Building Bazley's bound for ¹Σ⁺, ³Σ⁺ and ³Π in Be₂H⁷⁺ (line with spacings R and 2R, R = 0.8 bohr)

Two electrons move in the continuum around fixed nuclei: Be(1), Be(2) and H lie on a line in that order, with spacings R and 2R, where R = 0.8. In atomic units Ĥ = h₁ + h₂ + 1/r₁₂, with h = −∇²/2 − 4/r_Be(1) − 4/r_Be(2) − 1/r_H. Energies omit the nuclear repulsion, 16/0.8 + 4/1.6 + 4/2.4 ≈ 24.167. The point group is C∞v, of whose rotations about the z axis only multiples of 45° are used to sort the states. In each of the sectors ¹Σ⁺ (totally symmetric), ³Σ⁺ and ³Π (transforming like x), the levels are E₀ ≤ E₁ ≤ …, with each multiplet counted once. Which configurations carry the lower bound on E₀?

Bounds are rounded outwards (lower ones down, upper ones up). Gaps and percentages come from the printed numbers.

The states of h below −1.9 are counted by the eigenvalues above 1 of its Birman–Schwinger kernel. Expanding that in 1950 Sturmians, with a bound on the rest, shows that eigenvalue number 31 is at most 0.979, so there are only 30: 10×σ + 6×π + 3×δ + φ. Gaussian orbitals |i⟩ approximate those, and 3×σ + 2×π more, marked °, allow for correlation. Bounds on their residuals prove h ≥ Σ eᵢ|i⟩⟨i| − 1.9(1 − P), where P projects on all 37. These are the main ones used below, with their radius about the centre of charge, their mean inverse distance from each kind of centre (which shows where they sit) and their e:

orbital | √⟨r²⟩ | ⟨1/r_Be(1)⟩ | ⟨1/r_Be(2)⟩ | ⟨1/r_H⟩ | e
1σ | 0.542 | 2.60 | 2.79 | 0.52 | −14.654
2σ | 0.647 | 2.90 | 2.72 | 0.52 | −11.770
1π | 0.932 | 1.26 | 1.30 | 0.49 | −6.551
3σ | 1.28 | 0.87 | 1.16 | 0.74 | −5.600
5σ | 1.5 | 1.12 | 1.03 | 0.45 | −4.528
2π | 1.4 | 0.94 | 0.93 | 0.55 | −4.211
3π | 2.0 | 0.66 | 0.70 | 0.43 | −3.378
6σ | 2.0 | 0.64 | 0.79 | 1.19 | −3.344
7σ | 2.3 | 0.59 | 0.60 | 0.50 | −2.883
9σ | 2.6 | 0.60 | 0.57 | 0.31 | −2.488
6π | 3.4 | 0.41 | 0.44 | 0.31 | −2.046
11σ° | 1.3 | 3.11 | 2.41 | 0.47 | −1.243
7π° | 1.5 | 1.86 | 1.24 | 0.46 | −0.871
12σ° | 1.6 | 2.00 | 1.62 | 0.48 | −0.839
8π° | 1.6 | 1.13 | 1.80 | 0.49 | −0.277

Without repulsion a configuration has its bare energy, the sum of its e. A state with an electron outside P is only known to lie above −14.654 − 1.9 = −16.554, a ceiling on every bound from these orbitals. Bazley's projection restores part of the repulsion: by Cauchy–Schwarz, 1/r₁₂ is at least the operator that is (Q r₁₂ Q)⁻¹ on a set Q of configurations and 0 elsewhere, so that replacement lowers every level. A bound is set either by an eigenvalue of the matrix inside Q or by something left outside. Q starts from the lowest configuration. Each later step adds the lowest one outside if that holds the bound down, and otherwise the one that gains most at that step. The first few give a certificate: with their bare energies D on a diagonal and a rounded matrix M ≥ Q r₁₂ Q, completing squares in D + M⁻¹ − x leaves as many negative ones as there are eigenvalues below x. That is done with the exact M⁻¹ and shown rounded, without terms under 0.0005, and rounding M and x can leave it a little below the table's row for the same configurations. The conclusions use each table's last row, and not these short certificates.

¹Σ⁺ has 13·14/2 (σ⊗σ) + 8·9/2 (π⊗π) + 3·4/2 (δ⊗δ) + 1·2/2 (φ⊗φ) = 134 configurations. From above, 256 correlated Gaussians give −27.3735, which leaves 1.9345 to recover from bare (1σ)².

added to Q | its bare energy | bound set by | E₀ ≥ | recovered
(1σ)² | −14.654 − 14.654 = −29.308 | Q's matrix | −27.768 | 79.6%
(2σ)² | −11.770 − 11.770 = −23.540 | Q's matrix | −27.670 | 84.7%
1σ 3σ | −14.654 − 5.600 = −20.254 | Q's matrix | −27.638 | 86.3%
1σ 11σ° | −14.654 − 1.243 = −15.897 | Q's matrix | −27.628 | 86.8%
1σ 7σ | −14.654 − 2.883 = −17.537 | Q's matrix | −27.620 | 87.3%
(1π)² | −6.551 − 6.551 = −13.102 | Q's matrix | −27.611 | 87.7%
1σ 12σ° | −14.654 − 0.839 = −15.493 | Q's matrix | −27.605 | 88.0%
all 134 |  | Q's matrix | −27.486 | 94.2%

For the first three, with x = −27.641:

rows of M | rows of M⁻¹, to four decimals | diagonal of D + M⁻¹ − x
0.650  −0.197  −0.146 | 1.7049  0.4268  0.1649 | 0.0379
−0.197  0.758  0.075 | 0.4268  1.4336  −0.0344 | 5.5346
−0.146  0.075  1.315 | 0.1649  −0.0344  0.7807 | 8.1677

The quadratic form is about 8.168(v₃ + 0.020v₁ − 0.004v₂)² + 5.534(v₂ + 0.077v₁)² + 0.0015v₁². Outside Q nothing is below 1σ 2σ at −26.424, so E₀ ≥ −27.641, against the table's −27.638.

³Σ⁺ has 13·12/2 (σ⊗σ) + 8·7/2 (π⊗π) + 3·2/2 (δ⊗δ) = 109 configurations. From above, 256 correlated Gaussians give −25.1885, which leaves 1.2355 to recover from bare 1σ 2σ.

added to Q | its bare energy | bound set by | E₀ ≥ | recovered
1σ 2σ | −14.654 − 11.770 = −26.424 | Q's matrix | −25.323 | 89.1%
2σ 3σ | −11.770 − 5.600 = −17.370 | Q's matrix | −25.305 | 90.6%
2σ 12σ° | −11.770 − 0.839 = −12.609 | Q's matrix | −25.297 | 91.2%
2σ 5σ | −11.770 − 4.528 = −16.298 | Q's matrix | −25.287 | 92.0%
2σ 6σ | −11.770 − 3.344 = −15.114 | Q's matrix | −25.280 | 92.6%
2σ 9σ | −11.770 − 2.488 = −14.258 | Q's matrix | −25.273 | 93.2%
1σ 5σ | −14.654 − 4.528 = −19.182 | Q's matrix | −25.269 | 93.5%
all 109 |  | Q's matrix | −25.221 | 97.4%

For the first three, with x = −25.3:

rows of M | rows of M⁻¹, to four decimals | diagonal of D + M⁻¹ − x
0.909  −0.146  −0.088 | 1.1277  0.1222  0.0823 | 0.0037
−0.146  1.392  −0.066 | 0.1222  0.7334  0.0454 | 8.6634
−0.088  −0.066  1.304 | 0.0823  0.0454  0.7747 | 13.4657

The quadratic form is about 13.466(v₃ + 0.006v₁ + 0.003v₂)² + 8.663(v₂ + 0.014v₁)² + 0.0015v₁². Outside Q nothing is below 1σ 3σ at −20.254, so E₀ ≥ −25.3, against the table's −25.297.

³Π has 13·8 (σ⊗π) + 8·3 (π⊗δ) + 3·1 (δ⊗φ) = 131 configurations. From above, 256 correlated Gaussians give −20.0840, which leaves 1.1210 to recover from bare 1σ 1π.

added to Q | its bare energy | bound set by | E₀ ≥ | recovered
1σ 1π | −14.654 − 6.551 = −21.205 | Q's matrix | −20.223 | 87.6%
1σ 3π | −14.654 − 3.378 = −18.032 | Q's matrix | −20.200 | 89.7%
2σ 2π | −11.770 − 4.211 = −15.981 | Q's matrix | −20.190 | 90.5%
1π 3σ | −6.551 − 5.600 = −12.151 | Q's matrix | −20.180 | 91.4%
1σ 8π° | −14.654 − 0.277 = −14.931 | Q's matrix | −20.172 | 92.1%
1σ 6π | −14.654 − 2.046 = −16.700 | Q's matrix | −20.160 | 93.2%
2σ 7π° | −11.770 − 0.871 = −12.641 | Q's matrix | −20.156 | 93.6%
all 131 |  | Q's matrix | −20.115 | 97.2%

For the first three, with x = −20.191:

rows of M | rows of M⁻¹, to four decimals | diagonal of D + M⁻¹ − x
1.019  −0.235  −0.139 | 1.0220  0.1212  0.0931 | 0.0080
−0.235  1.911  0.091 | 0.1212  0.5393  −0.0229 | 2.6983
−0.139  0.091  1.407 | 0.0931  −0.0229  0.7214 | 4.9314

The quadratic form is about 4.931(v₃ + 0.019v₁ − 0.005v₂)² + 2.698(v₂ + 0.045v₁)² + 0.0008v₁². Outside Q nothing is below 1σ 2π at −18.865, so E₀ ≥ −20.191, against the table's −20.190.

Taking out of the full Q every configuration with an orbital of one symmetry lowers the bounds by:

orbitals | ¹Σ⁺ | ³Σ⁺ | ³Π
σ | 1.822 (to bare (1σ)²) | 1.203 (to bare 1σ 2σ) | 1.090 (to bare 1σ 1π)
π | 0.042 | 0.007 | 1.090 (to bare 1σ 1π)
δ | under 0.001 | under 0.001 | 0.006
φ | under 0.001 | unused | under 0.001

The full bounds took 46 s. In the vector that attains each (uncertified), the slack comes from the projected repulsion and from replacing h by e. Those two parts reach from the unrounded bound up to that vector's own true energy, and so need not add up to the gap to the Gaussians' upper bound. That gap is also given relative to the ionization energy (the ion's ground energy, from a separate trial function, less this level's upper bound: −14.647 + 27.373 = 12.726 for ¹Σ⁺, −14.647 + 25.188 = 10.541 for ³Σ⁺, −14.647 + 20.084 = 5.437 for ³Π).

sector | leading weights | true − projected repulsion | ⟨h₁ + h₂⟩ − bare | gap
¹Σ⁺ | (1σ)² 0.988, (2σ)² 0.0094, 1σ 3σ 0.0012 | 1.8458 − 1.7392 = 0.1066 | 0.0158 | 0.1125 (0.88%)
³Σ⁺ | 1σ 2σ 0.998, 2σ 3σ 0.00034 | 1.2066 − 1.1902 = 0.0164 | 0.0172 | 0.0325 (0.31%)
³Π | 1σ 1π 0.993, 1σ 3π 0.0043, 2σ 2π 0.00066 | 1.0847 − 1.0610 = 0.0237 | 0.0107 | 0.0310 (0.57%)